Proving the ground-state spin of a seven-site cluster with 10 bonds as the repulsion varies

The seven sites have one orbital each, and the 10 bonds are 1–2–…–7, 1–4, 1–5, 2–5 and 3–5. The Hamiltonian is H = −t Σ hᵢⱼ + U Σ nᵢ↑nᵢ↓, where hᵢⱼ = Σσ (c†ᵢσ cⱼσ + h.c.) hops along a bond. Here t = 1, so energies are in units of t.

E(S) is the finite model's lowest energy with eight electrons and total spin S. Which spin is lowest at each point of 2 ≤ U ≤ 24?

Lower bounds are rounded down, intervals where the spin is proved are rounded inwards, and those that contain a crossing outwards. Percentages come from the printed intervals.

The one-electron levels are −3.332, −1.095, 0 (twice), 0.600, 1.827 and 2, so eight free electrons close a shell below a gap of 0.600. Values on a grid prove nothing in between, but each E is a minimum of functions linear in U, and so is concave. It therefore lies above the chord through any two lower bounds, between their points, and below the straight line ⟨H(U)⟩ of any one trial state, whose slope is that state's number of doubly occupied sites. The lower bounds below come from verified Cholesky factorizations (the numbers of multiplets are 490 for S = 0, 588 for S = 1 and 140 for S = 2; 1.5 s in all), and the lines from the lowest state at each point, rounded upwards.

U | E(0) ≥ | line above E(0) | E(1) ≥ | line above E(1) | E(2) ≥ | line above E(2) | other spins ≥
2 | −4.5261 | −8.3145 + 1.8943U | −4.3274 | −7.8353 + 1.7541U | −3.2073 | −6.0297 + 1.4113U | −1.3323
3 | −2.7560 | −7.7174 + 1.6539U | −2.6734 | −7.3533 + 1.5601U | −1.8482 | −5.7785 + 1.3102U | −0.3323
4 | −1.1990 | −7.0803 + 1.4704U | −1.1922 | −6.833 + 1.4103U | −0.5797 | −5.502 + 1.2306U | 0.6677
4.4 | −0.6225 | −6.8416 + 1.4135U | −0.6378 | −6.6359 + 1.3633U | −0.0927 | −5.3946 + 1.2051U | 1.0677
5 | 0.2036 | −6.5118 + 1.3432U | 0.1619 | −6.3606 + 1.3046U | 0.6202 | −5.2423 + 1.1726U | 1.6677
6 | 1.5009 | −6.0415 + 1.2571U | 1.4277 | −5.9612 + 1.2315U | 1.7709 | −5.0169 + 1.1314U | 2.6677
8 | 3.9031 | −5.3508 + 1.1568U | 3.7933 | −5.3571 + 1.1439U | 3.9778 | −4.6703 + 1.0811U | 4.6677
12 | 8.3354 | −4.5558 + 1.0743U | 8.1931 | −4.6366 + 1.0692U | 8.2012 | −4.2576 + 1.0383U | 8.6677
16 | 12.5574 | −3.9498 + 1.0318U | 12.4037 | −4.237 + 1.0401U | 12.3169 | −4.0327 + 1.0219U | 12.6677
24 | 20.7261 | −3.6104 + 1.0141U | 20.5467 | −3.5816 + 1.0054U | 20.4339 | −3.8006 + 1.0098U | 20.6677

The lines above E(2) from U = 16 and 24 meet at U ≈ 19.1818, at a height of 15.5692. The nearest rival chord, under E(1), is at 15.6424 there and clears both ends too, so S = 2 on that whole interval. Between U = 4 and 4.4, the chord under E(1) minus the line −7.0803 + 1.4704U above E(0) goes from 0.0065 to −0.02726, which gives S = 0 from 4 up to 4.07. Between U = 4.4 and 4, the chord under E(0) minus the line −6.6359 + 1.3633U above E(1) goes from 0.01488 to −0.0163, which gives S = 1 from 4.4 down to 4.21. Between U = 16 and 12, the chord under E(1) minus the line −4.0327 + 1.0219U above E(2) goes from 0.0860 to −0.0370, which gives S = 2 from 16 down to 13.204. The points were chosen one at a time, each near the middle of a long stretch that was still open. Using every interval's chords and the lines from its two ends, they decide this much:

point added | proved | share of the range left open
2 and 24 | S = 0 on (2, 2.25); S = 2 on (23.08, 24) | 95%
12 | S = 0 on (2, 2.3); S = 1 on (11.9, 12.14); S = 2 on (18.3, 24) | 72%
8 | S = 0 on (2, 2.36); S = 1 on (7.59, 12.14); S = 2 on (18.3, 24) | 52%
16 | S = 0 on (2, 2.36); S = 1 on (7.59, 12.18); S = 2 on (12.63, 24) | 26%
4 | S = 0 on (2, 2.6) and (3.94, 4.02); S = 1 on (7.18, 12.18); S = 2 on (12.63, 24) | 23%
6 | S = 0 on (2, 2.6) and (3.94, 4.04); S = 1 on (5.39, 12.18); S = 2 on (12.63, 24) | 14%
5 | S = 0 on (2, 2.6) and (3.94, 4.05); S = 1 on (4.58, 12.18); S = 2 on (12.63, 24) | 11%
3 | S = 0 on (2, 4.05); S = 1 on (4.58, 12.18); S = 2 on (12.63, 24) | 4.5%
4.4 | S = 0 on (2, 4.07); S = 1 on (4.21, 12.18); S = 2 on (12.63, 24) | 2.7%

The singlet and the triplet cross somewhere in 4.07 ≤ U ≤ 4.21. At U = 4 their lines' slopes are 1.4704 and 1.4103, so raising U favours the triplet. The triplet and the quintet cross somewhere in 12.18 ≤ U ≤ 12.63. At U = 12 their lines' slopes are 1.0692 and 1.0383, so raising U favours the quintet.